Bounds on the spin states of a linear σ bridge between a t₂g¹ ion with an empty e_g orbital and an e_g² ion

The cluster has seven orbitals and five electrons, with model parameters in eV:
- ion A: orbitals xz, yz, xy and z² at ε = 2.4, with z² raised by 2; U = 4, J = 0.8
- ligand L: orbital z at ε = 0; no interaction
- ion B: orbitals z² and x²−y² at ε = −1.4; U = 4, J = 0.8
Each atom has Σ εᵢnᵢ + U Σ nᵢ↑nᵢ↓, plus Kanamori's (U − 5J/2)nᵢnⱼ − 2J Sᵢ·Sⱼ + J(c†ᵢ↑c†ᵢ↓cⱼ↓cⱼ↑ + h.c.) for each pair of its orbitals. The hopping −t Σσ (c†ᵢσ cⱼσ + h.c.) has t = 0.8 for A(z²)–L(z) and B(z²)–L(z).

E(S) is this finite model's lowest energy with total spin S, measured from 1.2 eV, the rounded minimum without hopping. Which spin is lowest, and how much of the Hilbert space does a proof need?

Bounds are rounded outwards (lower ones down, upper ones up, after a tiny safety margin that can shift even round values). Differences and percentages come from the printed numbers, and those marked ≤ are rounded up.

Write n(s) for an atom with n electrons and spin s. The atomic multiplets used below are
- A: 1(1/2) at 2.4; 2(1) at 8.4; 2(0) at 10; 3(1/2) at 15.640 and 19.560
- L: 0 for any filling
- B: 1(1/2) at −1.4; 2(1) at −1.2; 2(0) at 0.4; 3(1/2) at 3.8

Sort the states of spin S into classes by the multiplet on each atom. If a state's parts have lengths xₖ, then ⟨H⟩ ≥ Σ fₖxₖ² − 2Σ τₖₗxₖxₗ, where fₖ is class k's atomic energy and τₖₗ, for l < k, is the norm of the hopping between two classes. So this comparison matrix's lowest eigenvalue bounds E(S) from below. H also conserves the parity of the electron count in each of {A(z²), L(z), B(z²)}, A(xz), A(yz), A(xy) and B(x²−y²), so each parity sector can have its own matrix, and E(S) is at least the least of their bounds. Numerically a lowest state lies in (odd, even, even, odd, odd) for S = 1/2 and (odd, even, odd, even, odd) for S = 3/2. There the matrix has 24 classes for S = 1/2 and 15 classes for S = 3/2, of which the table lists the main ones.

class | A L B | f | τ to earlier rows, S = 1/2 | τ to earlier rows, S = 3/2 | x² at the bound, S = 3/2 | true weight
1 | 1(1/2) 2(0) 2(1) | 0 | – | – | 0.946 | 0.947
2 | 1(1/2) 2(0) 2(0) | 1.6 | – | no such state | – | –
3 | 1(1/2) 1(1/2) 3(1/2) | 5 | 0.800 to 1, 0.800 to 2 | 0.800 to 1 | 0.022 | 0.022
4 | 2(1) 2(0) 1(1/2) | 5.8 | – | – | 0.0007 | 0.0003
5 | 2(1) 1(1/2) 2(1) | 6 | 0.980 to 1, 0.980 to 4 | 0.980 to 1, 0.980 to 4 | 0.026 | 0.025
6 | 2(0) 2(0) 1(1/2) | 7.4 | – | no such state | – | –
7 | 2(0) 1(1/2) 2(1) | 7.6 | 0.566 to 1, 0.980 to 6 | 0.566 to 1 | 0.005 | 0.005
8 | 2(1) 1(1/2) 2(0) | 7.6 | 0.980 to 2, 0.566 to 4 | 0.566 to 4 | 0.00001 | <10⁻⁵
9 | 2(0) 1(1/2) 2(0) | 9.2 | 0.566 to 2, 0.566 to 6 | no such state | – | –
10 | 2(1) 0(0) 3(1/2) | 11 | 0.800 to 3, 0.980 to 5, 0.566 to 8 | 0.800 to 3, 0.980 to 5, 0.566 to 8 | 0.0006 | 0.0004
11 | 2(0) 0(0) 3(1/2) | 12.6 | 0.800 to 3, 0.980 to 7, 0.566 to 9 | no such state | – | –
12 | 3(1/2) 0(0) 2(1) | 13.24 | 0.297 to 5, 0.171 to 7 | 0.297 to 5, 0.171 to 7 | 0.00002 | 0.00002
13 | 3(1/2) 1(1/2) 1(1/2) | 16.96 | 0.762 to 4, 0.762 to 6 | 0.762 to 4 | <10⁻⁵ | <10⁻⁵
14 | 3(1/2) 0(0) 2(1) | 17.16 | 0.934 to 5, 0.539 to 7, 0.800 to 13 | 0.934 to 5, 0.539 to 7, 0.800 to 13 | 0.0001 | 0.0001
the rest | … | … | … | … | <0.0001 | <0.0001

With their entries unrounded, the whole matrices' lowest eigenvalues are at least −0.3387 and −0.3256. Next, keep all states below a cut in f. Alone they give an upper bound. Keeping their coupling to the rest, whose own block is replaced by floors from its comparison matrix, gives a lower bound. For S = 3/2 the cuts keep 3, 4, 39, 74 and 160 of 224 states. The last row is a verified diagonalization, and the others took 1.9 s in all.

method | E(1/2) | E(3/2)
classes by charge alone | ≥ −0.5947 | ≥ −0.4576
classes by multiplet | ≥ −0.3474 | ≥ −0.3257
classes by multiplet and parity | ≥ −0.3387 | ≥ −0.3256
cut at 1 eV | [−0.339, 0.001] | [−0.326, 0.001]
cut at 3 eV | [−0.339, 0.001] | [−0.326, 0.001]
cut at 6 eV | [−0.335, −0.124] | [−0.326, −0.124]
cut at 10 eV | [−0.3219, −0.3139] | [−0.3212, −0.3146]
cut at 16 eV | [−0.3196, −0.3176] | [−0.3212, −0.3192]
all states | [−0.31958, −0.31957] | [−0.32119, −0.32118]

For S = 3/2 the multiplet bound in the sector shown misses the last row's upper end by 0.00442 eV, or 1.4% of |E(3/2)|, which measures the gain from hopping. Making the true state's couplings between classes all negative changes nothing, so the slack comes from its parts not attaining the norms and floors. The ground state is a quartet, as the same diagonalization puts the spins not shown at or above 3.915 eV, and the doublet is 1.60 to 1.62 meV higher. Given its upper bound, the rows down to the cut at 16 eV already exclude the other spin shown. Comparing the bounds by multiplet and parity with each other would wrongly favour S = 1/2.

With every hopping scaled, the bound by multiplet and parity and a numerical eigenvector give these brackets.

factor | E(1/2) | E(3/2) | width/|E(3/2)|
0.25 | [−0.02067, −0.02058] | [−0.02062, −0.02059] | ≤0.15%
0.5 | [−0.0832, −0.0818] | [−0.08224, −0.08193] | 0.38%
1.5 | [−0.779, −0.694] | [−0.721, −0.701] | 2.9%
2 | [−1.406, −1.183] | [−1.254, −1.202] | 4.3%